Moment hierarchy for the transverse-field Ising ferromagnet on the stacked square-hexagon-dodecagon lattice, J = (−1, −1, −1, −1), h = 3.5

Spins 1/2 with Pauli matrices X, Y, Z sit on the infinite stacked square-hexagon-dodecagon lattice (identical layers directly above each other). Its 3D cell has twelve sites (A1 to A12), and A10(−1,1,0) is A10 shifted by (−1,1,0) cells. Each cell's 30 bonds form four symmetry classes:
class 1, J₁ = −1: A1–A4, A2–A3, A5–A6, A7–A9, A8–A11, A10–A12 (in a layer, making dimers)
class 2, J₂ = −1: A1–A2, A3–A4, A5–A11, A6–A8, A7–A10, A9–A12 (in a layer, making dimers)
class 3, J₃ = −1: A1–A5, A2–A10(−1,1,0), A3–A8(0,1,0), A4–A9, A6–A7, A11–A12(−1,0,0) (in a layer, making dimers)
class 4, J₄ = −1: A1–A1(0,0,1), A2–A2(0,0,1), A3–A3(0,0,1), A4–A4(0,0,1), A5–A5(0,0,1), A6–A6(0,0,1), A7–A7(0,0,1), A8–A8(0,0,1), A9–A9(0,0,1), A10–A10(0,0,1), A11–A11(0,0,1), A12–A12(0,0,1) (between layers, making chains)
H = Σ J ZᵢZⱼ − h Σ Xᵢ counts each bond once, with h = 3.5. Bound the ground-state energy per site, e.

Bounds and proved ranges are rounded outwards (lower ends down, upper ends up). Gaps and percentages come from the printed numbers.

Let z₁, z₂, z₃, z₄ be the means of ⟨ZZ⟩ over each class and x that of ⟨X⟩ over the sites. Then e = −0.5 z₁ − 0.5 z₂ − 0.5 z₃ − z₄ − 3.5 x. A site's X term anticommutes with its half of its bonds, of norm 2.5. Their squares add, so e ≥ −√(3.5² + 2.5²) ≥ −4.3012.

Any state bounds e from above. These repeat a unit along the given cell vectors, perhaps with commuting or disjoint gates on top, so that interval arithmetic can evaluate them on the infinite lattice.
optimized unit | repeated by | e ≤
twelve unentangled spins | (1,0,0) (0,1,0) (0,0,1) | −3.725 + 10⁻⁶
twelve spins with 30 commuting gates exp(−iθSᶻSᶻ), one a bond, in local axes | (1,0,0) (0,1,0) (0,0,1) | −3.7562
two 12-site clusters | (1,0,0) (0,1,0) (0,0,2) | −3.7477
one 16-site and one 8-site cluster joined by six 4-site gates | (1,0,0) (0,1,1) (0,0,2) | −3.7614

The matrix ⟨P†Q⟩ over any list of operators is positive semidefinite in every state. A ground state averaged over symmetries keeps its energy, so entries can be equated under translations and 24 point operations, and many vanish or coincide by spin symmetries and time reversal. Optimizing over the remaining entries, or moments, is a semidefinite program, whose dual certificate is verified in interval arithmetic. The list is centred on A1, with 1 included, and reach is the sum of an operator's sites' distances from the centre, in bonds. For example, with A1, A4, A2, A5 as sites 0 to 3, the matrix's real part includes
P \ Q | Z₀ | Z₁ | Z₂ | Z₃ | iY₀
Z₀ | 1 | z₁ | z₂ | z₃ | x
Z₁ | z₁ | 1 | ⟨Z₁Z₂⟩ | ⟨Z₁Z₃⟩ | 0
Z₂ | z₂ | ⟨Z₁Z₂⟩ | 1 | ⟨Z₂Z₃⟩ | 0
Z₃ | z₃ | ⟨Z₁Z₃⟩ | ⟨Z₂Z₃⟩ | 1 | 0
iY₀ | x | 0 | 0 | 0 | 1

rung | operators added (how many) | moments | e ≥ | relative gap to −3.7614 | uncertified z₁, z₂, z₃, z₄, x | seconds
1 | X, Y, Z to reach 1 (18); H's own bond strings to reach 1 (5) | 47 | −3.9235 | 4.3% | 0.49, 0.49, 0.49, 0.49, 0.77 | <0.1
2 | X, Y, Z to reach 3 (132); H's own bond strings to reach 3 (25) | 533 | −3.8145 | 1.4% | 0.48, 0.48, 0.47, 0.48, 0.75 | 0.3
3 | other Pauli strings on bonds to reach 1 (40) | 1097 | −3.7918 | 0.81% | 0.45, 0.45, 0.45, 0.45, 0.76 | 0.9
4 | X, Y, Z to reach 4 (255); H's own bond strings to reach 5 (70); other Pauli strings on bonds to reach 3 (200) | 4435 | −3.7800 | 0.49% | 0.45, 0.45, 0.45, 0.45, 0.76 | 22

Starting from rung 3's −3.7918, each group of operators is either dropped or extended by one shell, and the extensions' gains were used to choose rung 4:
operators | e ≥ if dropped | next reach (how many) | moments | e ≥ if extended
X, Y, Z | −3.8872 | 4 (255) | 1917 | −3.7868
H's own bond strings | −3.7918 | 5 (70) | 1578 | −3.7918
other Pauli strings on bonds | −3.8145 | 3 (200) | 2789 | −3.7839
Dropping X, Y, Z costs most, 0.0954 or 314% of that rung's gap. Of the extensions that were run, that of other Pauli strings on bonds gains most, 0.0079 or 26% of that rung's gap.

Rung 4 raises the −4.3012 found by hand to −3.7800, with a separate certificate that isn't printed. So −3.7800 ≤ e ≤ −3.7614, which is 0.0364 to 0.0550 below the unentangled state's −3.725. Quantum Monte Carlo on 3072 sites at temperature 1/10 gives an uncertified −3.7671 ± 0.0011. Minimizing and maximizing a mean under rung 3 and e ≤ −3.7614 bounds it too.
symmetry-averaged mean | rung 4, uncertified | best trial state | proved range
z₁ | 0.448 | 0.468 | 0.251 to 0.617
z₂ | 0.448 | 0.455 | 0.251 to 0.617
z₃ | 0.446 | 0.468 | not run
z₄ | 0.448 | 0.464 | not run
x | 0.760 | 0.743 | 0.641 to 0.879
ZZ on A1–A4(0,0,1) (2 steps) | 0.409 | not run | 0.195 to 0.593
ZZ on A1–A5(0,0,1) (2 steps) | 0.408 | not run | 0.192 to 0.592
ZZ on A1–A3(0,0,1) (3 steps) | 0.400 | not run | 0.170 to 0.590
ZZ on A1–A4(0,0,2) (3 steps) | 0.394 | not run | not run
ZZ on A1–A7(0,0,1) (4 steps) | 0.391 | not run | not run

At other values of h, rung 3 and a state with commuting gates, its repeating unit and angles chosen afresh for each row, give these bounds, beside some of the rung's uncertified means:
h | e ≥ | e ≤ | relative gap | x | ZZ on A1–A4(0,0,1)
0.5 | −2.5251 | −2.5250 | 0.0040% | 0.10 | 0.99
1.5 | −2.7293 | −2.7260 | 0.12% | 0.31 | 0.91
2.5 | −3.1475 | −3.1334 | 0.45% | 0.53 | 0.72
4.5 | −4.6576 | −4.6121 | 0.99% | 0.94 | 0.09
5.5 | −5.6208 | −5.5890 | 0.57% | 0.97 | 0.04
7.5 | −7.5857 | −7.5686 | 0.23% | 0.99 | 0.02